Lower bounds from spin-reflection positivity for a 16-site piece of the square lattice in the attractive Hubbard model

The sites, with one orbital each, lie on a square grid:

 1           2   3
 4   5   6   7   8
 9  10  11  12  13  14
                15  16

The 21 nearest-neighbour bonds are 2–3, 4–5–6–7–8, 9–10–11–12–13–14, 15–16, 1–4, 2–7, 3–8, 4–9, 5–10, 6–11, 7–12, 8–13, 13–15 and 14–16. The Hamiltonian is H = −Σ tᵢⱼhᵢⱼ + U Σ nᵢ↑nᵢ↓, where hᵢⱼ = Σσ (c†ᵢσ cⱼσ + h.c.) hops along a bond. The hopping tᵢⱼ is 0.5 on the diagonals 1–5, 2–6, 2–8, 3–7, 4–10, 5–9, 5–11, 6–10, 6–12, 7–11, 7–13, 8–12, 8–14, 12–15, 13–16 and 14–15, and 1 on the other bonds, with U = −1.

E(N) is the lowest energy of this finite lattice model with N electrons. We certify E(4) and its even neighbours.

Bounds are rounded outwards (lower ones down, upper ones up), unless marked ≈. Differences and percentages come from the printed numbers.

Every multiplet of 4 electrons has a state with two of each spin. Its amplitudes form a 120×120 matrix W, indexed by the up and down occupations a and b. H acts as L(W) = TW + WT + D∘W, where T is the one-body operator for two spinless fermions, ∘ multiplies entries and D(a, b) = −a·b. So D is minus a Gram matrix.

Replacing a Hermitian W by |W| can't raise that term and changes no other, so some lowest state has W₀ ⪰ 0 (Lieb). If W ≻ 0 and L(W) ⪰ eW, then E(4) tr(W₀W) = tr(W₀L(W)) ≥ e tr(W₀W). This matrix form of Barta's bound needs only 120×120 factorizations for 14,400 amplitudes. The one-electron levels are −4.034, −3.101, −2.229, −1.453, −0.522, −0.333, 0.199, 0.437, 0.650, 1.020, 1.177, 1.371, 1.516, 1.693, 1.724 and 1.884. W = 1 has L(W) = 2T − 2, so the lowest two give e ≈ 2×(−7.135) − 2 = −16.270. The best determinant found gives −14.57715 and a converged Lanczos vector −14.61086. Errors below are measured from the latter, as shares of the correlation energy between the two, 0.03371.

The matrix exp(−βT) is a number-projected BCS state, and multiplying its entries by exp(−gD), a Gutzwiller factor, keeps it positive. With tr W² = 1 and δ = 10⁻⁷ added to the diagonal, the largest e and the Rayleigh quotient bracket E(4) (a dash is below −100):

β | g = 0 | g = 0.05 | g = 0.1 | g = 0.2 | g = 0.3
0.3 | [−15.10, −9.5] | [−15.12, −9.3] | [−15.15, −9.0] | [−15.20, −8.5] | [−15.25, −8.0]
0.5 | [−14.84, −12.4] | [−14.86, −12.2] | [−14.88, −12.1] | [−14.92, −11.6] | [−14.97, −11.2]
0.7 | [−14.77, −13.61] | [−14.74, −13.5] | [−14.76, −13.4] | [−14.79, −13.2] | [−14.83, −12.9]
1.5 | [–, −14.46] | [−33, −14.48] | [−15.8, −14.48] | [−14.665, −14.45] | [−14.694, −14.35]
3 | [–, −14.572] | [−55, −14.592] | [−46, −14.6025] | [−40, −14.587] | [−38, −14.518]
10 | [–, −14.573] | [–, −14.594] | [–, −14.6046] | [–, −14.591] | [–, −14.526]

The best lower bound here, at β = 1.5 and g = 0.2, errs by 161%, and the best upper bound, at β = 10 and g = 0.1, by 19%. The latter state's own lower bound is worse than that of W = 1. Lanczos vectors grown from W = 1 needn't be positive, so δ is tuned for their lower bounds.

steps | least eigenvalue of W | δ | E(4) ≥ | error | E(4) ≤ | error
4 | −0.03 | 0.1 | −14.91 | 887% | −13.159 | >1000%
8 | −0.02 | 0.1 | −14.77 | 472% | −14.563 | 142%
12 | −6×10⁻⁴ | 0.01 | −14.640 | 86% | −14.61053 | 0.98%
16 | −5×10⁻⁵ | 0.003 | −14.629 | 54% | −14.61084 | 0.059%

After 53 Lanczos steps, W's eigenvalues begin 0.997, 0.040, 0.030, 0.027 and 0.023. With δ = 10⁻⁷ it proves −14.61087 ≤ E(4) ≤ −14.61086, in 0.05 s. Other sectors go the same way.

N | size of W | free electrons | E(N) ≥ | E(N) ≤ | E(N) − E(N − 2)
2 | 16 | −8.068 | −8.1804 | −8.1803 | –
4 | 120 | −14.270 | −14.6109 | −14.6108 | [−6.4306, −6.4304]
6 | 560 | −18.728 | −19.4123 | −19.4122 | [−4.8015, −4.8013]

So at N = 4 the next pair costs 1.6289 to 1.6293 more than the last, against 1.744 for free electrons.